Magnetization steps of spins 1 on a triangulated polyhedron with 13 vertices

All 13 sites have spin s = 1. H = Σ J Sᵢ·Sⱼ over 33 bonds:
J = 1 on the path 1–2–…–13, 1–5, 1–9, 1–11, 2–4, 2–5, 2–9, 3–7, 3–8, 3–9, 4–6, 4–7, 5–11, 5–12, 6–12, 6–13, 7–13, 8–10, 8–13, 9–11, 10–13, 11–13
Bound the lowest energy E(S) of each total spin. With M the total Sᶻ, which M are provably the ground state's in H − hM?

Bounds on E(S) are rounded outwards (lower ones down, upper ones up), and the largest ε is rounded up. Gaps, steps and percentages come from the printed numbers.

The polarized state has E(13) = 33×1 = 33. A magnon Σ uᵢS⁻ᵢ lowers this by ε if εuᵢ = Σⱼ J sⱼ(uᵢ − uⱼ). Here Σⱼ J sⱼ is 4 on {1,10,12}, 5 on {2,3,4,6,7,8} and 6 on {5,9,11,13}, which leads to ε(ε⁴ − 21ε³ + 159ε² − 508ε + 566)²(ε⁴ − 24ε³ + 207ε² − 748ε + 923) = 0. The largest ε is the top root of ε⁴ − 24ε³ + 207ε² − 748ε + 923, just under 8.4224. With each spin split into 2s spins 1/2, magnons are bosons whose hard cores and SᶻSᶻ repulsion (J > 0) only raise the energy, so E(13 − k) ≥ 33 − 8.4224k, and ε is the saturation field.

For S = 6, split H − 4.5M into solvable pieces, whose minima add up to a lower bound. S(A) sums the spins on the sites A. M′ is a piece's own M:
  0.25 S(1,2,5)² − M′ is least at spin 1: 0.25×2 − 1×1 = −0.5; likewise S(1,2,9)², S(5,6,12)², S(6,12,13)², S(8,9,10)² and S(8,10,13)²
  0.25 S(1,5,11)² − 0.75M′ is least at spin 1: 0.25×2 − 0.75×1 = −0.25; likewise S(1,9,11)², S(5,11,12)², S(9,10,11)², S(10,11,13)² and S(11,12,13)²
  0.25 S(2,3,4)² − 1.25M′ is least at spin 2: 0.25×6 − 1.25×2 = −1; likewise S(3,7,8)² and S(4,6,7)²
  0.25 S(2,3,9)² − 0.5M′ is least at spin 0: 0.25×0 − 0.5×0 = 0; likewise S(2,4,5)², S(3,8,9)², S(4,5,6)², S(6,7,13)² and S(7,8,13)²
  0.25 S(3,4,7)² − M′ is least at spin 1: 0.25×2 − 1×1 = −0.5
Bonds in several pieces get their full J: 2×0.5 = 1 on 1–2, 1–5, 1–11, 2–3, 2–5, 3–4, 3–9, 5–11 (and bonds equivalent by symmetry). The pieces' fields total 2×1 + 2×0.75 = 3.5 on 1, 10, 12; 1.25 + 2×1 + 2×0.5 = 4.25 on 2, 6, 8; 2×1.25 + 1 + 2×0.5 = 4.5 on 3, 4, 7; 2×1 + 2×0.75 + 2×0.5 = 4.5 on 5, 9, 13; 6×0.75 = 4.5 on 11. The field missing on single spins costs at most 3×1×1 + 3×0.25×1 = 3.75. Subtract the squares' s(s+1) terms, 33. The sum is −6×0.5 − 6×0.25 − 3×1 − 0.5 − 3.75 − 33 = −44.75, so at M = S, E(S) ≥ −44.75 + 4.5S.

A moment bound minimizes ⟨H⟩ requiring only ⟨O†O⟩ ≥ 0 for spin polynomials O of a given degree, and that S² acts as S(S+1) in the moments used. From degree 2 it also uses two facts about a sector's lowest state: ⟨[H, Sᵢ·Sⱼ×Sₖ]⟩ = 0, and ⟨[O, [H, O]]⟩ ≥ 0 for O = Σ c Sᵢ·Sⱼ. At S = 6 the sizes are 20 (<0.1 s) and 602 (0.6 s) moments. Certified bounds on E(S), with the pieces retuned for each S:
S | multiplets | magnons ≥ | pieces ≥ | degree 1 ≥ | degree 2 ≥ | trial ≤
12 | 12 | 24.577 | 24.074 | 9.819 | 24.434 | 24.578
11 | 78 | 16.155 | 15.281 | 2.909 | 16.689 | 16.936
10 | 351 | 7.732 | 6.610 | −3.375 | 9.701 | 10.031
9 | 1209 | −0.690 | −0.238 | −9.046 | 3.434 | 3.849
8 | 3354 | −9.112 | −6.313 | −14.117 | −2.144 | −1.647
7 | 7722 | −17.535 | −12.313 | −18.366 | −7.039 | −6.582
6 | 15,015 | −25.957 | −17.604 | −21.669 | −11.185 | −10.720
5 | 24,882 | −34.380 | −21.604 | −24.370 | −14.490 | −13.879
4 | 35,178 | −42.802 | −25.236 | −26.496 | −17.074 | −16.246
3 | 42,042 | −51.224 | −28.209 | −28.033 | −19.027 | −18.042
2 | 41,262 | −59.647 | −30.000 | −28.969 | −20.355 | −19.234
1 | 30,537 | −68.069 | −31.500 | −29.283 | −21.042 | −19.840
0 | 11,298 | −76.492 | −33.000 | −28.697 | −21.077 | −19.802

Relative to the spectrum's width, about 33 + 19.84 = 52.84, the worst gaps to the trial energies are 107% for magnons (at S = 0), 25% for pieces (at S = 0), 28% for degree 1 (at S = 12) and 2.4% for degree 2 (at S = 0).

M = S is lowest wherever its trial energy − hS is below the lower bound − hS′ of every other spin S′. That proves these steps below saturation:
  M = 10 between h = 10.031 − 3.434 = 6.597 and 16.689 − 10.031 = 6.658
  M = 11 between h = 16.936 − 9.701 = 7.235 and 24.577 − 16.936 = 7.641
  M = 12 between h = 24.578 − 16.689 = 7.889 and 33 − 24.578 = 8.422
The widest of these, at 12/13 of the full M, spans 6.3% of the saturation field. The table leaves M = 0, 1, 2, 3, 4, 5, 6, 7, 8 and 9 undecided.